Weighted clusters for the spin-1/2 Heisenberg model on a bond-depleted face-centred cubic lattice, J = (1, 1)

Spins 1/2 sit on an infinite face-centred cubic lattice with 1/2 of its bonds removed. Its 3D cell has three sites (A1 to A3), and A3(0,0,1) is A3 shifted by (0,0,1) cells. Each cell's nine bonds form two symmetry classes:
class 1, J₁ = 1: A1–A2, A1–A3(0,0,1), A2–A3 (making chains)
class 2, J₂ = 1: A1–A1(1,0,0), A1–A1(0,1,0), A2–A2(1,0,0), A2–A2(1,−1,0), A3–A3(0,1,0), A3–A3(1,−1,0) (making sheets)
H = Σ J Sᵢ·Sⱼ counts each bond once, with ħ = 1. Bound the ground-state energy per site, e.

Bounds are rounded outwards (lower ones down, upper ones up), and a tiny safety margin can shift even round values. Unless stated otherwise, gaps and percentages come from the printed numbers.

Let c₁, c₂ be the means of ⟨S·S⟩ over each class. Then e = c₁ + 2c₂. Adding angular momenta shows 2c₁ + 4c₂ ≥ −2 on a six-arm star (A1, A2, A1(1,0,0), A1(−1,0,0), A1(0,1,0), A1(0,−1,0), A3(0,0,1)). Multiplying by 0.5 gives e ≥ −1.0000.

Any state bounds e from above. These repeat a unit along the given cell vectors, perhaps with commuting or disjoint gates on top, so that interval arithmetic can evaluate them on the infinite lattice.
optimized unit | repeated by | e ≤
twelve unentangled spins | (2,0,0) (1,0,−1) (0,2,0) | −0.5630
twelve spins with 36 commuting gates exp(−iθSᶻSᶻ), one a bond, in local axes | (2,0,0) (1,0,−1) (0,2,0) | −0.6917
one 12-site cluster | (2,0,0) (1,0,−1) (0,2,0) | −0.6412
one 12-site cluster joined by three 4-site gates | (2,0,0) (0,2,0) (0,0,1) | −0.6965

For Anderson's cluster bound, spread one cell's total couplings, 3 for c₁ and 6 for c₂, over the matching terms in a cluster, to make an operator W. Averaged over its symmetry copies, ⟨W⟩ = 3e in the ground state, so e ≥ λ/3 for its lowest eigenvalue λ. The weights can be tuned, and other terms added with weights that cancel over equivalent places, since neither changes that average. These are five of 46 clusters tried with tuned weights, each the best trade-off of bound and simplicity in its size range, except V, picked as a weaker contrast:
I, a pentagon: A1, A2, A2(1,0,0), A2(0,1,0), A1(0,1,0)
II, a pentagon with three of its 18 neighbours: A1, A2, A2(1,0,0), A2(0,1,0), A1(0,1,0), A1(1,0,0), A2(−1,1,0), A2(1,1,0)
III, A1 with its six neighbours and four further sites: A1, A1(−1,0,0), A1(0,1,0), A1(−1,1,0), A1(1,0,0), A1(0,−1,0), A1(1,−1,0), A2, A3(0,0,1), A2(−1,1,0), A3(−1,1,1)
IV, A1 with its six neighbours and six further sites: A1, A1(−1,0,0), A1(0,1,0), A1(−1,1,0), A1(1,0,0), A1(0,−1,0), A1(1,−1,0), A2, A3(0,0,1), A2(−1,1,0), A3(−1,1,1), A2(1,−1,0), A3(1,−1,1)
V, a class-2 square with eight of its 16 neighbours and one further site: A1, A1(1,0,0), A1(1,1,0), A1(0,1,0), A1(−1,1,0), A1(0,2,0), A1(−1,2,0), A2(0,1,0), A3(0,1,1), A3(0,0,1), A2(1,1,0), A2(1,0,0), A3(1,0,1)

The table has certified lower bounds on e, with the number of free weights in brackets. The gap is from a row's best bound to the best trial state's energy, relative to that energy's magnitude, 0.6965.
cluster | sites | bonds by class | equal weights | tuned weights | added pair terms | added four-site terms | gap | seconds
I | 5 | 2+3 | −1.2121 | −1.1506 (3) | −1.1500 (4) | none free | 65% | <0.1
II | 8 | 3+7 | −1.0745 | −1.0262 (8) | −0.9764 (18) | −0.9637 (64) | 38% | 0.3
III | 11 | 4+10 | −1.0451 | −0.9383 (5) | −0.8375 (16) | −0.8363 (47) | 20% | 2
IV | 13 | 6+12 | −1.0049 | −0.9170 (7) | −0.8357 (24) | not run | 20% | 4
V | 13 | 6+12 | −1.0493 | −0.9376 (7) | −0.8325 (24) | not run | 20% | 3
On V, tuned weights close 32% of the gap from −1.0493 and added pair terms 30%.

Number the sites of IV from 1 to 13. Each row's terms share its weight evenly.
for | terms | equal weight | mean in a ground state of that W | tuned weight
c₁ | 1–8, 1–9 | 1 | −0.020 | 1.82
c₁ | 4–10, 4–11 | 1 | −0.278 | 0.59
c₁ | 7–12, 7–13 | 1 | −0.278 | 0.59
c₂ | 1–2, 1–3 | 1 | −0.353 | 1.92
c₂ | 1–5, 1–6 | 1 | −0.353 | 1.93
c₂ | 2–4, 3–4 | 1 | −0.386 | 0.73
c₂ | 5–7, 6–7 | 1 | −0.386 | 0.74
c₂ | 8–10, 9–11 | 1 | −0.480 | 0.34
c₂ | 8–12, 9–13 | 1 | −0.480 | 0.34
Equal weights let c₁ be −0.278 on 7–12 but −0.020 on the equivalent 1–8. Tuning gives these two terms the weights 0.30 and 0.91, and both means become −0.258 in a mixture of the tuned W's lowest states. For total Sᶻ = 1/2, 3/2, 5/2, 7/2, 9/2, W's lowest levels are −2.7509, −2.7509, −2.7494, −2.6771, −1.9005, and no other sector goes below the least of them. With these rounded weights, interval Cholesky factorization proves W ≥ −2.7509, so e ≥ −0.9170.

That optimum still tells apart operators that the lattice makes equivalent. Added terms equalize the sets (a), (b) and (c) in turn, each the best of up to four tried, using eight of the 17 further free weights.
set | added terms | mean just before its turn | weight
(a) | S·S on 1–12, 1–13 | 0.072 | −0.06
(a) | S·S on 2–9, 3–8 | 0.154 | 0.59
(a) | S·S on 4–8, 4–9 | −0.018 | −0.42
(a) | S·S on 5–12, 6–13 | −0.005 | −0.11
(b) | S·S on 1–4 | 0.109 | −0.56
(b) | S·S on 1–7 | 0.148 | −0.54
(b) | S·S on 2–6, 3–5 | 0.233 | 1.1
(c) | S·S on 1–10, 1–11 | 0.027 | −0.06
(c) | S·S on 2–10, 3–11 | 0.073 | −0.11
(c) | S·S on 5–9, 6–8 | 0.164 | 0.58
(c) | S·S on 7–8, 7–9 | −0.082 | −0.41
The nine earlier weights are now 2.9, 0.05, 0.05, 2.88, 2.88, 0.06, 0.06, 0.06, 0.06. With this rounding, W ≥ −2.5186, so e ≥ −0.8396, a gain of 0.0774. With unrounded weights, the three steps bring 44%, 33% and 23% of the gain. The table's −0.8357 comes from a separate certificate, with all 24 free weights tuned to seven decimals.

The best lower bound is the table's entry for V with added pair terms, whose certificate isn't printed. So −0.8325 ≤ e ≤ −0.6965, which is 0.1335 to 0.2695 below the unentangled state's −0.5630.
uncertified mean | optimum of cluster V | best trial state | difference × coefficient in e
c₁ | −0.2029 | −0.0757 | 0.1272
c₂ | −0.3148 | −0.3104 | 0.0088
The last column adds up to 0.1360, which is cluster V's gap.

Retuning cluster IV, without added terms, at other values of J₂ gives these bounds, beside its uncertified means:
J₂ | e ≥ | c₁ | c₂
0.25 | −0.5500 | −0.48 | −0.15
0.5 | −0.6377 | −0.44 | −0.20
0.75 | −0.7604 | −0.32 | −0.29
1.25 | −1.0864 | −0.22 | −0.35
1.5 | −1.2619 | −0.20 | −0.35
2 | −1.6217 | −0.17 | −0.36
Used as a trial state at another J₂, the original ground state has energy e + (2c₂)(J₂ − 1), which can't be below that row's bound. Since e ≤ −0.6965, J₂ = 2 gives c₂ ≥ (−1.6217 + 0.6965)/2 ≥ −0.463 and J₂ = 0.25 gives c₂ ≤ (−0.5500 + 0.6965)/(−1.5) ≤ −0.097.